Weighted clusters for a Kitaev–Heisenberg-type model on the hyperhoneycomb lattice, K = (1, 1, 1), J = −0.1

Spins 1/2 with Pauli matrices σ = (X, Y, Z) sit on the infinite hyperhoneycomb lattice (the three-coordinated net (10,3)-b). Its 3D cell has eight sites (A1 to A4, B1 to B4), and A2(0,−1,0) is A2 shifted by (0,−1,0) cells. Each cell's twelve bonds form three symmetry classes:
class 1, K₁ = 1: x-bonds A1–B1, A2–B3, A3–B2, A4–B4 (making dimers)
class 2, K₂ = 1: y-bonds A1–A2(0,−1,0), A3–A4(0,−1,0); z-bonds A1–A2, A3–A4 (making chains)
class 3, K₃ = 1: y-bonds B1–B2, B3–B4(−1,0,−1); z-bonds B1–B2(−1,0,0), B3–B4(0,0,−1) (making chains)
H = Σ K σᵞᵢσᵞⱼ + J Σ σᵢ·σⱼ counts each bond once, with J = −0.1. Here γ is the bond's own axis. Bound the ground-state energy per site, e.

Bounds are rounded outwards (lower ones down, upper ones up). Unless stated otherwise, gaps and percentages come from the printed numbers.

Let k₁, k₂, k₃ be the means of ⟨σᵞσᵞ⟩ over each class and c₁, c₂, c₃ those of ⟨σ·σ⟩ over each class. Then e = 0.5 k₁ + 0.5 k₂ + 0.5 k₃ − 0.05 c₁ − 0.05 c₂ − 0.05 c₃. A symmetry that permutes the bonds' axes permutes X, Y and Z with them, by a rotation that includes time reversal if the permutation is odd. One bond is diagonal in Bell states, with levels −0.7, −1.1, 0.9, 0.9. Term by term, e ≥ −(3/2) × 1.1 = −1.6500.

Any state bounds e from above. These repeat a unit along the given cell vectors, perhaps with commuting or disjoint gates on top, so that interval arithmetic can evaluate them on the infinite lattice.
optimized unit | repeated by | e ≤
eight unentangled spins | (1,0,0) (0,1,0) (0,0,1) | −0.55 + 10⁻⁶
eight spins with 12 commuting gates exp(−iθSᶻSᶻ), one a bond, in local axes | (1,0,0) (0,1,0) (0,0,1) | −0.7749
one 16-site cluster | (1,1,0) (1,0,−1) (1,−1,0) | −0.7420
one 16-site cluster joined by four 4-site gates | (2,0,0) (1,0,−1) (0,1,0) | −0.8001

For Anderson's cluster bound, spread one cell's total couplings, 4 for k₁, 4 for k₂, 4 for k₃, −0.4 for c₁, −0.4 for c₂ and −0.4 for c₃, over the matching terms in a cluster, to make an operator W. Averaged over its symmetry copies, ⟨W⟩ = 8e in the ground state, so e ≥ λ/8 for its lowest eigenvalue λ. The weights can be tuned, and other terms added with weights that cancel over equivalent places, since neither changes that average. These are four of 34 clusters tried with tuned weights, each the best trade-off of bound and simplicity in its size range, except IV, picked as a weaker contrast:
I, A1 with its three neighbours and four further sites: A1, B1, A2, A2(0,−1,0), B2, B2(−1,0,0), A3, A3(−1,0,0)
II, A1 with its three neighbours and six further sites: A1, B1, A2, A2(0,−1,0), B2, B2(−1,0,0), B3, B3(0,−1,0), A1(0,1,0), A1(0,−1,0)
III, A1 with two of its three neighbours and eight further sites: A1, A2, A2(0,−1,0), B3, B3(0,−1,0), A1(0,1,0), A1(0,−1,0), B4(0,0,−1), B4(−1,−1,−1), B4(−1,0,−1), B4(0,−1,−1)
IV, B1 with two of its three neighbours and eight further sites: B1, B2, B2(−1,0,0), A3, A3(−1,0,0), B1(1,0,0), B1(−1,0,0), A4, A4(−1,−1,0), A4(−1,0,0), A4(0,−1,0)

The table has certified lower bounds on e, with the number of free weights in brackets. The gap is from a row's best bound to the best trial state's energy, relative to that energy's magnitude, 0.8001.
cluster | sites | bonds by class | equal weights | tuned weights | added pair terms | gap | seconds
I | 8 | 3+2+2 | −0.9982 | −0.9189 (2) | −0.9096 (7) | 14% | 0.2
II | 10 | 3+4+2 | −0.9368 | −0.8913 (4) | −0.8810 (20) | 10% | 0.7
III | 11 | 2+4+4 | −0.9201 | −0.9155 (4) | −0.8947 (31) | 12% | 4
IV | 11 | 2+4+4 | −0.9201 | −0.9155 (4) | −0.8947 (28) | 12% | 3
On II, tuned weights close 33% of the gap from −0.9368 and added pair terms 7.5%. The 10 sites of II beat the 11 of IV by 0.0137.

Number the sites of II from 1 to 10. Each row's terms share its weight evenly.
for | terms | equal weight | mean in a ground state of that W | tuned weight
k₁ | 1–2 | 4/3 | −0.332 | 2.9
k₁ | 3–7, 4–8 | 8/3 | −0.703 | 1.1
k₂ | 1–3, 1–4 | 2 | −0.425 | 2.9
k₂ | 3–9, 4–10 | 2 | −0.547 | 1.1
k₃ | 2–5, 2–6 | 4 | −0.664 | 4
c₁ | 1–2 | −2/15 | 0.567 | −0.3
c₁ | 3–7, 4–8 | −4/15 | 0.859 | −0.1
c₂ | 1–3, 1–4 | −0.2 | 0.149 | −0.3
c₂ | 3–9, 4–10 | −0.2 | 0.305 | −0.1
c₃ | 2–5, 2–6 | −0.4 | 0.453 | −0.4
Equal weights let k₁ be −0.703 on 3–7 but −0.332 on the equivalent 1–2. Tuning gives these two terms the weights 0.55 and 2.9, and both means become −0.522 in a mixture of the tuned W's lowest states. With these rounded weights, interval Cholesky factorization proves W ≥ −7.1314, so e ≥ −0.8915. The table's −0.8913 comes from a separate certificate, with the weights tuned to seven decimals.

That optimum still tells apart operators that the lattice makes equivalent. Added terms equalize the sets (a), (b) and (c) in turn, each the best of up to four tried, using five of the 16 further free weights.
set | added terms | mean just before its turn | weight
(a) | Y₁Y₈, Z₁Z₇ | −0.284 | 0.03
(a) | Y₂Y₄, Z₂Z₃ | −0.270 | 0.21
(a) | Y₇Y₉, Z₈Z₁₀ | −0.414 | −0.24
(b) | X₂X₉, X₂X₁₀ | −0.035 | 0.07
(b) | X₃X₈, X₄X₇ | −0.265 | −0.07
(c) | Y₁Y₂, Z₁Z₂ | 0.500 | −0.05
(c) | Y₃Y₇, Z₄Z₈ | 0.471 | −0.29
(c) | Y₄Y₈, Z₃Z₇ | 0.529 | 0.34
The ten earlier weights are now 2.8, 1.2, 2.88, 1.12, 4, −0.21, −0.19, −0.32, −0.08, −0.4. With this rounding, W ≥ −7.0966, so e ≥ −0.8871, a gain of 0.0044. With unrounded weights, the three steps bring 37%, 37% and 26% of the gain. The table's −0.8810 comes from a separate certificate, with all 20 free weights tuned to seven decimals.

The best lower bound is the table's entry for II with added pair terms, whose certificate isn't printed. So −0.8810 ≤ e ≤ −0.8001, which is 0.2501 to 0.3310 below the unentangled state's −0.55. Diagonalizing 16 sites with periods (1,1,0) (1,−1,0) (0,0,1) gives an uncertified −0.8522.
uncertified mean | optimum of cluster II | best trial state | difference × coefficient in e
k₁ | −0.5141 | −0.6228 | −0.0544
k₂ | −0.5296 | −0.4242 | 0.0527
k₃ | −0.5940 | −0.4294 | 0.0823
c₁ | 0.4583 | −0.1407 | 0.0300
c₂ | 0.3295 | 0.6912 | −0.0181
c₃ | 0.4540 | 0.6880 | −0.0117
The last column adds up to 0.0808, which differs from cluster II's gap of 0.0809 owing to rounding.

Retuning cluster II, without added terms, at other values of J gives these bounds, beside some of its uncertified means:
J | e ≥ | c₁ | c₂ | c₃
−0.7 | −1.3408 | 0.52 | 0.55 | 0.61
−0.5 | −1.1780 | 0.51 | 0.50 | 0.56
−0.3 | −1.0274 | 0.54 | 0.42 | 0.47
0.1 | −1.0569 | −1.53 | −1.44 | −1.60
0.3 | −1.5183 | −1.55 | −1.46 | −1.63
0.7 | −2.4513 | −1.55 | −1.48 | −1.65
Used as a trial state at another J, the original ground state has energy e + (0.5 c₁ + 0.5 c₂ + 0.5 c₃)(J + 0.1), which can't be below that row's bound. Since e ≤ −0.8001, J = 0.1 gives 0.5 c₁ + 0.5 c₂ + 0.5 c₃ ≥ (−1.0569 + 0.8001)/0.2 ≥ −1.284 and J = −0.7 gives 0.5 c₁ + 0.5 c₂ + 0.5 c₃ ≤ (−1.3408 + 0.8001)/(−0.6) ≤ 0.902.